From DQG towards DQG+T1+T2, one inequality at a time: the propargyl radical (H₂CCCH), (7e, 7o)

The model geometry is planar C2v, with these bond lengths in Å: C1–C2 1.37; C2–C3 1.23; C1–H1, C1–H2 1.09; C3–H3 1.07. Angles: C1–C2–C3 180°, C2–C3–H3 180°, H1–C1–C2 121°. H is the Coulomb Hamiltonian of 7 electrons in the 7 natural orbitals of a ²B₁ CASSCF/cc-pVDZ solution, with 7 inner orbitals (6 a₁, 1 b₂) kept full. This finite model is defined by its integrals in double precision, and its lower bounds say nothing about the continuum.

Orbitals (C2v labels; main atomic weights):
1 (a₁): σ(C2–C3); C2/C3 2p 58%, C2 2s 21%
2 (b₂): in-plane π(C2–C3); C3 2p 51%, C2 2p 48%
3 (b₁): π(C–C); C2 2p 50%, C3 2p 38%
4 (b₁): nonbonding π; C1 2p 75%, C3 2p 24%
5 (b₁): π*(C–C); C2 2p 49%, C3 2p 38%
6 (b₂): in-plane π*(C2–C3); C2 2p 49%, C3 2p 48%
7 (a₁): σ*(C2–C3); C2 2s 37%, C3 2s 36%

The determinant Φ with occupations |2221000⟩ and unpaired spins up lies at −115.2400 hartree. E is H's lowest doublet eigenvalue, in millihartree (mEh) from there, and −E will be called the correlation energy. Starting from the DQG lower bound, how much does each short violated inequality of type T1 or T2 buy?

Energy bounds are rounded outwards (lower ones down, upper ones up). The gaps and percentages that follow come from the printed numbers.

⟨H⟩ is linear in the one- and two-electron density matrices (the moments), so its minimum under conditions that every state obeys is a lower bound, here certified in interval arithmetic. The minimizing moments are called the optimum. With annihilators a, occupations n = a†a and their total N, ⟨B†B⟩ ≥ 0 for any linear combination B of monomials aa (D), a†a† (Q) or a†a (G). For aaa (T1) or a†aa (T2), the three-electron terms cancel in ⟨B†B + BB†⟩ ≥ 0. With S_z = S = 1/2, the sum rules are ⟨X(N↑ − 4)⟩ = ⟨X(N↓ − 3)⟩ = ⟨XS₊⟩ = 0 for X = 1 or a†a.

Full CI (208 ²B₁ functions) gives a state Ψ with the leading weights |2221000⟩ 0.918, |2211100⟩ 0.019, |2021020⟩ 0.016, |2111110⟩ 0.013, |2201200⟩ 0.0094, |1121011⟩ 0.0065 and occupations 1.982, 1.937, 1.935, 1.001, 0.063, 0.062, 0.019. Ψ proves E ≤ −109.219 and is numerically exact, so a lower bound's gap to that is its own slack. DQG gives E ≥ −116.18, a gap of 6.4% of the correlation energy, and DQG+T1+T2 gives E ≥ −109.866 (0.59%, in 3.0 s). Each step below finds a few monomials that expose a violation in the last optimum, imposes the condition on all their combinations (a small block of its matrix), and minimizes again. Progress is given as a share of the way from DQG to DQG+T1+T2. Moments are uncertified, and those of the DQG optimum include the occupations 1.979, 1.926, 1.929, 1.004, 0.068, 0.072, 0.022.

Step 1. The optimum violates T1 on orbitals 1 [σ(C2–C3)], 4 [nonbonding π] and 7 [σ*(C2–C3)]. For B = a₇↓a₄↑a₁↓ (braces are anticommutators), {B†, B} = n₁↓n₄↑n₇↓ + (1−n₁↓)(1−n₄↑)(1−n₇↓) = 1 − n₁↓ − n₄↑ − n₇↓ + n₁↓n₄↑ + n₁↓n₇↓ + n₄↑n₇↓ has the mean 0.002 in Ψ, but −0.003 in that optimum. Then E ≥ −116.10, up by 0.08, and 1.3% of the way.

Step 2. The optimum violates T2 on orbitals 1 [σ(C2–C3)], 4 [nonbonding π] and 7 [σ*(C2–C3)]. For B = a†₄↓a₇↓a₁↓, {B†, B} = n₁↓(1−n₄↓)n₇↓ + (1−n₁↓)n₄↓(1−n₇↓) = n₄↓ − n₁↓n₄↓ + n₁↓n₇↓ − n₄↓n₇↓ has the mean 0.0022 in Ψ, but −0.0015 in that optimum. Then E ≥ −116.07, up by 0.03, and 1.7% of the way.

Step 3. The optimum violates T2 on orbitals 1 [σ(C2–C3)], 4 [nonbonding π] and 7 [σ*(C2–C3)]. Take B₁ = a†₄↑a₁↓a₁↑ and B₂ = a†₄↓a₇↓a₁↓.
rounded mean of | Ψ | after step 2
{B₁†, B₁} = n₁↑n₁↓(1−n₄↑) + (1−n₁↑)(1−n₁↓)n₄↑ = n₄↑ + n₁↑n₁↓ − n₁↑n₄↑ − n₁↓n₄↑ | 0.0187 | 0.0192
{B₂†, B₂} = n₁↓(1−n₄↓)n₇↓ + (1−n₁↓)n₄↓(1−n₇↓) | 0.0022 | 0.0000
{B₁†, B₂} = −[n₁↓ + (1−n₁↓)]a†₁↑a†₄↓a₇↓a₄↑ = −a†₁↑a†₄↓a₇↓a₄↑ | 0.0039 | 0.0060
In the last column B₂ has a mean square of about zero, which by Cauchy–Schwarz leaves no room for such a cross term. For B = B₁ − 3B₂, ⟨B†B + BB†⟩ = 0.0192 + 9×0.0000 − 6×0.0060 = −0.0168, against 0.0151 in Ψ. Then E ≥ −116.00, up by 0.07, and 2.9% of the way.

Step 4. The optimum violates T1 on orbitals 2 [in-plane π(C2–C3)], 3 [π(C–C)], 5 [π*(C–C)] and 6 [in-plane π*(C2–C3)]. Take B₁ = a₆↓a₅↓a₃↑ and B₂ = a₆↓a₆↑a₂↓.
rounded mean of | Ψ | after step 3
{B₁†, B₁} = n₃↑n₅↓n₆↓ + (1−n₃↑)(1−n₅↓)(1−n₆↓) = 1 − n₃↑ − n₅↓ − n₆↓ + n₃↑n₅↓ + n₃↑n₆↓ + n₅↓n₆↓ | 0.0095 | 0.0097
{B₂†, B₂} = n₂↓n₆↑n₆↓ + (1−n₂↓)(1−n₆↑)(1−n₆↓) | 0.0009 | −0.0002
{B₁†, B₂} = [n₆↓ + (1−n₆↓)]a†₃↑a†₅↓a₆↑a₂↓ = a†₃↑a†₅↓a₆↑a₂↓ | 0.0009 | 0.0038
The last column's −0.0002 for B₂ is already impossible, and the cross term makes it worse. For B = B₁ − 2B₂, ⟨B†B + BB†⟩ = 0.0097 − 4×0.0002 − 4×0.0038 = −0.0063, against 0.0095 in Ψ. Then E ≥ −115.99, up by 0.01, and 3.0% of the way.

Step 5. The optimum violates T1 on orbitals 2 [in-plane π(C2–C3)] and 6 [in-plane π*(C2–C3)]. For B = a₆↓a₆↑a₂↑, {B†, B} = n₂↑n₆↑n₆↓ + (1−n₂↑)(1−n₆↑)(1−n₆↓) = 1 − n₂↑ − n₆↑ − n₆↓ + n₂↑n₆↑ + n₂↑n₆↓ + n₆↑n₆↓ has the mean 0.0009 in Ψ, but −0.0013 in that optimum. Then E ≥ −115.98, up by 0.01, and 3.2% of the way.

Step 6. The optimum violates T1 on orbitals 3 [π(C–C)], 4 [nonbonding π] and 5 [π*(C–C)]. Take B₁ = a₄↑a₃↓a₃↑ and B₂ = a₅↑a₄↓a₃↑.
rounded mean of | Ψ | after step 5
{B₁†, B₁} = n₃↑n₃↓n₄↑ + (1−n₃↑)(1−n₃↓)(1−n₄↑) = 1 − n₃↑ − n₃↓ − n₄↑ + n₃↑n₃↓ + n₃↑n₄↑ + n₃↓n₄↑ | 0.9434 | 0.9432
{B₂†, B₂} = n₃↑n₄↓n₅↑ + (1−n₃↑)(1−n₄↓)(1−n₅↑) | 0.0150 | 0.0156
{B₁†, B₂} = [n₃↑ + (1−n₃↑)]a†₃↓a†₄↑a₅↑a₄↓ = a†₃↓a†₄↑a₅↑a₄↓ | 0.1123 | 0.1270
In the last column the cross term's size exceeds the Cauchy–Schwarz limit √(0.9432×0.0156) = 0.1213. For B = B₁ − 7B₂, ⟨B†B + BB†⟩ = 0.9432 + 49×0.0156 − 14×0.1270 = −0.0704, against 0.1062 in Ψ. Then E ≥ −115.97, up by 0.01, and 3.3% of the way.

Step 7. The optimum violates T1 on orbitals 2 [in-plane π(C2–C3)], 6 [in-plane π*(C2–C3)] and 7 [σ*(C2–C3)]. Take B₁ = a₇↓a₇↑a₆↓ and B₂ = a₆↓a₂↓a₂↑.
rounded mean of | Ψ | after step 6
{B₁†, B₁} = n₆↓n₇↑n₇↓ + (1−n₆↓)(1−n₇↑)(1−n₇↓) = 1 − n₆↓ − n₇↑ − n₇↓ + n₆↓n₇↑ + n₆↓n₇↓ + n₇↑n₇↓ | 0.9577 | 0.9576
{B₂†, B₂} = n₂↑n₂↓n₆↓ + (1−n₂↑)(1−n₂↓)(1−n₆↓) | 0.0009 | 0.0000
{B₁†, B₂} = [n₆↓ + (1−n₆↓)]a†₇↑a†₇↓a₂↓a₂↑ = a†₇↑a†₇↓a₂↓a₂↑ | −0.0195 | −0.0323
In the last column B₂ has a mean square of about zero, which by Cauchy–Schwarz leaves no room for such a cross term. For B = B₁ + 19B₂, ⟨B†B + BB†⟩ = 0.9576 + 361×0.0000 − 38×0.0323 = −0.2698, against 0.5416 in Ψ. Then E ≥ −115.96, up by 0.01, and 3.5% of the way.

Step 8. The optimum violates T2 on orbitals 1 [σ(C2–C3)], 6 [in-plane π*(C2–C3)] and 7 [σ*(C2–C3)]. For B = a†₆↑a₇↓a₁↓, {B†, B} = n₁↓(1−n₆↑)n₇↓ + (1−n₁↓)n₆↑(1−n₇↓) = n₆↑ − n₁↓n₆↑ + n₁↓n₇↓ − n₆↑n₇↓ has the mean 0.0014 in Ψ, but −0.0008 in that optimum. Then E ≥ −115.95, up by 0.01, and 3.6% of the way.

Some later steps, taken in the same way:
step | type | the block's lowest eigenvalue | E ≥ | of the way | gap over −E
10 | T1 | −0.0010 | −115.94 | 3.8% | 6.2%
15 | T2 | −0.00084 | −115.89 | 4.6% | 6.1%
20 | T2 | −0.00071 | −115.85 | 5.2% | 6.1%
30 | T2 | −0.0012 | −115.72 | 7.3% | 6.0%
40 | T2 | −0.00067 | −115.64 | 8.6% | 5.9%

At step 10, withdrawing the block of step 1, 2, 3, 4, 5, 6, 7 or 8 would cost under 0.01, under 0.01, 0.06, 0.02, under 0.01, under 0.01, under 0.01 or under 0.01 mEh. After step 40, the whole matrices still have an eigenvalue of −0.0041 in T1 and −0.0071 in T2.